A particle in a wavy disc with the harmonic 4

A hard wall follows (ρ cos t, ρ sin t), with ρ = 1 + 0.05 cos 4t. Bound the lowest eigenvalue λ of the continuum −∇² inside.

Bounds, including those on the sums u and v, are rounded outwards (lower ones down, upper ones up). Percentages come from the printed bounds.

The area is 1.00125π, so Faber–Krahn gives λ ≥ 5.775. In polar coordinates, these two sums solve −∇²ψ = k²ψ exactly, for k = 2.41 and 2.42:

u = J₀(2.41r) + 0.97 J₄(2.41r) cos 4θ − 66 J₈(2.41r) cos 8θ + 53000 J₁₂(2.41r) cos 12θ
v = J₀(2.42r) + 0.95 J₄(2.42r) cos 4θ − 64 J₈(2.42r) cos 8θ + 51000 J₁₂(2.42r) cos 12θ

Along the part of the wall that symmetry doesn't repeat, with each term rounded to four decimals and left out if that gives zero:

t | r | u on the wall | v on the wall
0° | 1.050 | −0.0634 + 0.0745 − 0.0090 + 0.0016 = 0.0037 | −0.0686 + 0.0740 − 0.0090 + 0.0017 = −0.0019
7.5° | 1.043 | −0.0555 + 0.0632 − 0.0043 = 0.0034 | −0.0606 + 0.0627 − 0.0043 = −0.0022
15° | 1.025 | −0.0335 + 0.0344 + 0.0037 − 0.0012 = 0.0034 | −0.0386 + 0.0341 + 0.0037 − 0.0013 = −0.0021
22.5° | 1.000 | −0.0027 + 0.0062 = 0.0035 | −0.0079 + 0.0062 = −0.0017
30° | 0.975 | 0.0289 − 0.0290 + 0.0025 + 0.0007 = 0.0031 | 0.0237 − 0.0288 + 0.0025 + 0.0007 = −0.0019
37.5° | 0.957 | 0.0525 − 0.0471 − 0.0022 = 0.0032 | 0.0473 − 0.0468 − 0.0022 = −0.0017
45° | 0.950 | 0.0612 − 0.0531 − 0.0042 − 0.0005 = 0.0034 | 0.0561 − 0.0527 − 0.0042 − 0.0005 = −0.0013

A fine grid with a bound on the second derivative proves u ≥ 0.0030 and v ≤ −0.0013 on the whole wall. As v(0) = 1, a nodal domain of v lies inside, so λ ≤ 2.42² = 5.8564. If u were negative somewhere inside, that nodal domain would have the level 2.41², and so by Faber–Krahn an area of at least 0.9957π. For r ≤ 0.1, |Jₘ(x)| ≤ (x/2)ᵐ/m! gives u ≥ J₀(0.241) − 0.001 > 0. The remaining area 0.99125π is too small. So u is positive, and by Barta λ ≥ 2.41² = 5.8081. Linear programs for the coefficients, which must leave a margin for the gaps in the grid, give:

highest order | lower | upper | gap/upper | time
0 | 5.24 | 6.41 | 18% | 0.2 s
4 | 5.78 | 5.90 | 2.0% | 0.3 s
8 | 5.830 | 5.849 | 0.32% | 0.3 s
16 | 5.8389 | 5.8400 | 0.019% | 0.5 s

The best lower bound, 5.8389, beats Faber–Krahn by 1.1%.